A particle in a convex pentagon

The vertices are A(0, 0), B(4, 0), C(4, 3), D(1, 4) and E(0, 1). Bound the lowest eigenvalue λ of the continuum −∇² with hard walls.

Bounds are rounded outwards (lower ones down, upper ones up), and mean energies are rounded up. Gaps and errors come from the printed bounds.

Each side has a linear function d that vanishes on it, and a point's distance from it is d/|∇d|.

side | function | length | value at (2, 2) | length/distance
AB | d₁ = y | 4 | 2 | 2
BC | d₂ = 4 − x | 3 | 2 | 3/2
CD | d₃ = 13 − x − 3y | √10 | 5 | 2
DE | d₄ = 3x + 1 − y | √10 | 5 | 2
EA | d₅ = x | 1 | 2 | 1/2

The area is S = 13, the perimeter P = 14.3246, and the last column adds up to Q = 8.0000. As 10d₁ + 3d₃ + d₄ = 40, the inradius is R ≤ 40/(10 + 3√10 + √10) ≤ 1.767. With j = 2.4048255… the first zero of J₀, the classical inequalities for convex regions give:

name | inequality | bound
Hersch | λ ≥ (π/2R)² | 0.7902
Makai | λ ≥ (πP/4S)² | 0.7489
Faber–Krahn | λ ≥ πj²/S | 1.397
Pólya–Szegő | λ ≤ j²Q/2S | 1.780
Pólya | λ ≤ (πP/2S)² | 2.996

Next, |∇ψ|² = (∂yψ)² + (∂xψ)². The longest chords in these directions are 4×(0, 1) (between D and (1, 0)) and 4×(1, 0) (between E and (4, 1)). On a chord t×v, the squared derivative along v costs at least π²/t², so λ ≥ π²(1/16 + 1/16) ≥ 1.233.

Barta's bound is the infimum of −∇²φ/φ for a positive φ. With φ = d₁ d₂^0.7 d₃^0.8 d₄ that ratio is

0.21/d₂² + 1.6/d₃² + 4.8/(d₁d₃) + 2/(d₁d₄) − 1.12/(d₂d₃) + 4.2/(d₂d₄).

Exact Bernstein coefficients on 10 triangles show it to be at least 1.08. At (2.2, 1.8), where d = (1.8, 1.8, 5.4, 5.8, 2.2), it is 1.092. This bound is below Faber–Krahn's.

Crouzeix–Raviart elements prove λ₂ ≥ 3.64, so Temple's bound is mean − variance/(3.64 − mean). The trial states are d₁d₂d₃d₄d₅ times a polynomial. The mean energy and variance below belong to the polynomial that is best for Temple, and Rayleigh's upper bound has its own.

degree | terms | mean | variance | Temple | Rayleigh | gap/Rayleigh | time
0 | 1 | 1.664 | 0.7213 | 1.298 | 1.664 | 22% | 8 ms
1 | 3 | 1.607 | 0.466 | 1.377 | 1.562 | 12% | 10 ms
2 | 6 | 1.796 | 0.637 | 1.450 | 1.543 | 6.0% | 10 ms
4 | 15 | 1.8154 | 0.572 | 1.501 | 1.531 | 2.0% | 20 ms
6 | 28 | 1.775 | 0.494 | 1.510 | 1.528 | 1.2% | 30 ms
8 | 45 | 1.753 | 0.4495 | 1.514 | 1.52624 | 0.80% | 60 ms

Lehmann–Goerisch with 446 quintic finite-element functions gives 1.525432 ≤ λ ≤ 1.525433. Measured from the latter, Temple's error at degree 8 is about 14 times Rayleigh's. At E, with 161.6°, ψ grows as r^1.11, but these polynomials as r².